A waveguide of width 5 with four bulges

x | 0 | 2 | 6 | 12 | 15 | 17 | 20 | 21 | 22 | 28 | 32 | 38 | 40
ceiling | 5 | 6 | 1 | 3 | 0 | 2 | 2 | −1 | 0 | 1 | 2 | 4 | −1
floor | 0 | 0 | −2 | −3 | −3 | −3 | −4 | −5 | −7 | −6 | −6 | −6 | −6

Two hard walls run straight between these heights, and level beyond them. Bound the eigenvalues λₙ of −∇² below the continuum.

Bounds are rounded outwards (lower ones down, upper ones up), and all levels with the potential V are rounded down. Gaps and percentages come from the printed numbers, and those over 300% keep two significant digits.

The continuum's edge is π²/25 = 0.3947842. A cross-section of width w costs at least V = π²/w², so the lowest level of −f″ + Vf is a lower bound. Trial states f(x) times the local transverse ground state instead see W = V + (π²(a² + ab + b²)/3 + (a − b)²/4)/w², where a and b are the floor's and ceiling's slopes. So every level of −f″ + Wf is an upper bound (Born–Huang).

x | w | a, b | Ww²
0 to 2 | 5 to 6 | 0, 1/2 | 13π²/12 + 1/16 = 10.75
2 to 6 | 6 to 3 | −1/2, −5/4 | 29π²/16 + 9/64 = 18.03
6 to 12 | 3 to 6 | −1/6, 1/3 | 37π²/36 + 1/16 = 10.21
12 to 15 | 6 to 3 | 0, −1 | 4π²/3 + 1/4 = 13.41
15 to 17 | 3 to 5 | 0, 1 | 4π²/3 + 1/4 = 13.41
17 to 20 | 5 to 6 | −1/3, 0 | 28π²/27 + 1/36 = 10.26
20 to 21 | 6 to 4 | −1, −3 | 16π²/3 + 1 = 53.64
21 to 22 | 4 to 7 | −2, 1 | 2π² + 9/4 = 21.99
22 to 28 | 7 | 1/6, 1/6 | 37π²/36 = 10.14
28 to 32 | 7 to 8 | 0, 1/4 | 49π²/48 + 1/64 = 10.09
32 to 38 | 8 to 10 | 0, 1/3 | 28π²/27 + 1/36 = 10.26
38 to 40 | 10 to 5 | 0, −5/2 | 37π²/12 + 25/16 = 31.99

At the energy edge − κ², the solution that decays on the left starts with f′/f = κ. By Sturm, a level lies lower exactly if f has a node or ends with f′/f < −κ. In unit steps, integrate with each step's least V at κ = 0.49, and with its largest W at κ = 0.44. The integration carries unrounded values.

to x | w there | least V | f′/f | largest W | f′/f
1 | 11/2 | 0.326 | 0.446 | 0.430 | 0.463
2 | 6 | 0.274 | 0.392 | 0.356 | 0.423
3 | 21/4 | 0.274 | 0.368 | 0.654 | 0.598
4 | 9/2 | 0.358 | 0.416 | 0.890 | 0.780
5 | 15/4 | 0.487 | 0.521 | 1.282 | 1.003
6 | 3 | 0.702 | 0.683 | 2.003 | 1.316
7 | 7/2 | 0.806 | 0.781 | 1.134 | 1.010
8 | 4 | 0.617 | 0.704 | 0.833 | 0.835
9 | 9/2 | 0.487 | 0.614 | 0.638 | 0.703
10 | 5 | 0.395 | 0.533 | 0.504 | 0.597
11 | 11/2 | 0.326 | 0.462 | 0.408 | 0.507
12 | 6 | 0.274 | 0.400 | 0.337 | 0.429
13 | 5 | 0.274 | 0.372 | 0.536 | 0.527
14 | 4 | 0.395 | 0.442 | 0.838 | 0.735
15 | 3 | 0.617 | 0.610 | 1.490 | 1.086
16 | 4 | 0.617 | 0.661 | 1.490 | 1.130
17 | 5 | 0.395 | 0.548 | 0.838 | 0.856
18 | 16/3 | 0.347 | 0.481 | 0.411 | 0.584
19 | 17/3 | 0.307 | 0.430 | 0.361 | 0.473
20 | 6 | 0.274 | 0.385 | 0.320 | 0.403
21 | 4 | 0.274 | 0.365 | 3.352 | 1.712
22 | 7 | 0.201 | 0.302 | 1.374 | 1.140
23 | 7 | 0.201 | 0.268 | 0.207 | 0.536
24 | 7 | 0.201 | 0.249 | 0.207 | 0.353
25 | 7 | 0.201 | 0.237 | 0.207 | 0.265
26 | 7 | 0.201 | 0.229 | 0.207 | 0.214
27 | 7 | 0.201 | 0.225 | 0.207 | 0.181
28 | 7 | 0.201 | 0.222 | 0.207 | 0.159
29 | 29/4 | 0.188 | 0.209 | 0.206 | 0.141
30 | 15/2 | 0.175 | 0.190 | 0.192 | 0.115
31 | 31/4 | 0.164 | 0.168 | 0.179 | 0.084
32 | 8 | 0.154 | 0.143 | 0.168 | 0.046
33 | 25/3 | 0.142 | 0.114 | 0.160 | 0.005
34 | 26/3 | 0.131 | 0.081 | 0.148 | −0.049
35 | 9 | 0.122 | 0.045 | 0.137 | −0.122
36 | 28/3 | 0.113 | 0.002 | 0.127 | −0.226
37 | 29/3 | 0.106 | −0.047 | 0.118 | −0.407
38 | 10 | 0.099 | −0.110 | 0.110 | −0.863
39 | 15/2 | 0.099 | −0.188 | 0.569 | −2.329
40 | 5 | 0.175 | −0.205 | 1.280 | node

The first ends above −0.49 with no node, so no level is below 0.1546. The second has a node, so λ₁ ≤ 0.2012. These and finer steps give these levels, where with V only the first is a bound:

step | levels with V | with W
1 | 0.1638, 0.2370, 0.3077, 0.38994, 0.394002 | 0.1987, 0.2932
1/4 | 0.1695, 0.2463, 0.3279 | 0.1922, 0.2845
1/32 | 0.1713, 0.2491, 0.3342 | 0.1905, 0.2823

Cutting off a lead 1.5 widths down with a Robin wall of coefficient κ leaves a tail that costs at least its threshold minus κ². So λₙ is at least the smaller of that and the cut region's n-th level, which finite elements bound by Lehmann–Goerisch. The same functions, with tails that decay at the rate κ, give upper bounds. Binding is the edge minus the upper bound.

n | κ | lower | upper | binding/edge | gap/binding
1 | 0.4585 | 0.184495 | 0.184497 | 53.3% | 0.00095%
2 | 0.3531 | 0.270025 | 0.270032 | 31.6% | 0.0056%
3 | 0.1399 | 0.375128 | 0.375174 | 4.97% | 0.23%

Neumann cuts at x = 0 and 40 leave level 4 at or above 0.4763, so exactly three levels lie below the edge. Of the binding energies of the first three, in steps of 1/32, V gives 106%, 117% and 310%, and W gives 97%, 90% and nothing.